Barta's bound for the XXZ model on an 18-site fragment of the honeycomb lattice

For 18 spins 1/2, H = Σ (SᵢˣSⱼˣ + SᵢʸSⱼʸ + 0.5 SᵢᶻSⱼᶻ) over 21 bonds: 1–2, 1–3, 2–4, 3–6, 4–5, 4–7, 5–8, 6–7, 7–9, 8–10, 9–10, 9–12, 10–13, 11–12, 11–14, 12–15, 13–16, 14–17, 15–16, 15–18, 17–18. Bound the lowest energy E with total Sᶻ = 0, and the step from E to the lowest energy with Sᶻ = 1.

Bounds are rounded outwards (lower ones down, upper ones up) unless marked “about”, and the stars' minima are rounded down. Errors and the step's range come from the printed bounds.

Rotating the sublattice {1,4,6,8,9,11,13,15,17} by π about z (Marshall) makes every exchange element −1/2, so E ≥ min Hψ/ψ for any ψ > 0 on the 48,620 configurations with 9 spins down. If a counts antiparallel bonds, ψ = 1 has Hψ/ψ = 2.625 − 0.75a. As a is at most 21 and averages 21×2×9×9/(18×17) = 189/17, −13.125 ≤ E ≤ −5.713.

Take ψ = tᵃ with t = 1.28. Exchanging an antiparallel bond's spins adds −½t^(the change in a) to the diagonal energy. The worst configuration at each a:
a | configurations | down spins of the worst | Hψ/ψ
21 | 2 | {1,4,6,8,9,11,13,15,17} | −2.625 − ½(8t⁻² + 8t⁻³ + 5t⁻⁴) ≥ −7.906
19 | 28 | {2,3,5,7,9,11,13,15,17} | −2.125 − ½(2 + 2t⁻¹ + 9t⁻² + 5t⁻³ + t⁻⁴) ≥ −8.032
18 | 48 | {1,4,7,8,9,11,13,15,17} | −1.875 − ½(t³ + 1 + 2t⁻¹ + 8t⁻² + 5t⁻³ + t⁻⁴) ≥ −8.025
17 | 310 | {1,4,6,7,8,11,13,15,17} | −1.625 − ½(t⁴ + 1 + 5t⁻¹ + 8t⁻² + 2t⁻³) ≥ −8.339
16 | 764 | {1,4,6,7,8,12,13,14,15} | −1.375 − ½(t² + t + 3 + 6t⁻¹ + 5t⁻²) ≥ −8.204
15 | 2002 | {2,4,6,8,11,12,13,15,17} | −1.125 − ½(t⁴ + t² + 3 + 6t⁻¹ + 4t⁻²) ≥ −8.351
14 | 3912 | {1,5,6,8,11,12,13,15,17} | −0.875 − ½(t⁴ + t³ + 2t + 2 + 3t⁻¹ + 5t⁻²) ≥ −8.244
13 | 6144 | {2,3,5,9…13,17} | −0.625 − ½(2t⁴ + t² + t + 3 + 2t⁻¹ + 4t⁻²) ≥ −8.271
12 | 7856 | {2,3,5,6,8,12,14,15,16} | −0.375 − ½(3t³ + 2t² + t + 2 + 2t⁻¹ + 2t⁻²) ≥ −8.191
11 | 8388 | {1,3,5,9…13,17} | −0.125 − ½(2t⁴ + 3t² + 2t + 2 + 2t⁻²) ≥ −8.158
10 | 7424 | {2,3,5,6,8,11,12,15,16} | 0.125 − ½(t⁴ + 3t³ + 2t² + t + 1 + t⁻¹ + t⁻²) ≥ −7.838
9 | 5714 | {2,3,4,5,8,11,12,15,16} | 0.375 − ½(2t⁴ + 2t³ + 2t² + 2 + t⁻²) ≥ −7.351
8 | 3564 | {3…7,11,13,14,16} | 0.625 − ½(t⁴ + 4t³ + 3t²) ≥ −7.370
7 | 1694 | {1,2,3,8…12,14} | 0.875 − ½(2t⁴ + 2t³ + 3t²) ≥ −6.365
6 | 576 | {2,4,5,8,10,11,13,14,16} | 1.125 − ½(2t⁴ + 2t³ + 2t²) ≥ −5.295
5 | 134 | {1,3,6,7,9,11,12,14,17} | 1.375 − ½(3t⁴ + 2t²) ≥ −4.290
4 | 56 | {1,2,3,4,6,7,9,11,12} | 1.625 − ½(2t⁴ + t³ + t²) ≥ −2.928
3 | 4 | {1…9} | 1.875 − ½(t² + t + 1) ≥ −0.085
So E ≥ −8.351. Raising t worsens the row a = 15, and lowering it a = 17. Numerically, those values of a hold 20% and 14% of the true state's weight.

For comparison, a star of d bonds with Sᶻ = m has its lowest level at −Δ/4 − ½√((d+1)²/4 + (Δ² − 1)m²) if |m| ≤ (d − 1)/2, where Δ = 0.5 is the zz coupling. Its polarized states, at Δd/4, lie higher. H is the sum of the stars of 2 and 3 bonds around {1,4,6,8,9,11,13,15,17}, with the minima −0.125 − ½√(1.5² − 0.75×0.5²) and −0.125 − 4/4, so E ≥ −6×0.844 − 3×1.125 = −8.439.

The eigenvector certifies −7.44603 ≤ E ≤ −7.44602. Barta's and Rayleigh's bounds, each optimized, with parameters counted after symmetry and errors relative to that upper end:
  tᵃ (1 parameter, 0.1 s): −8.346 (12%) and −7.108 (4.5%)
  a factor per bond (11 parameters, 0.1 s): −8.135 (9.3%) and −7.185 (3.5%)
  + pairs at distance 2 (27 parameters, 0.5 s): −7.899 (6.1%) and −7.324 (1.6%)
  + all pairs (71 parameters, 4 s): −7.665 (2.9%) and −7.434 (0.16%)
Rayleigh's best t is about 1.420, and at its unrounded value Barta's bound is about −10.2.

With 8 spins down, such functions give [−7.499, −7.223]. So by them alone the step lies between −7.499 + 7.434 = −0.065 and −7.223 + 7.665 = 0.442, which doesn't even show its sign. That sector's eigenvector certifies [−7.23676, −7.23675], and the two eigenvectors narrow the difference to [0.20926, 0.20928].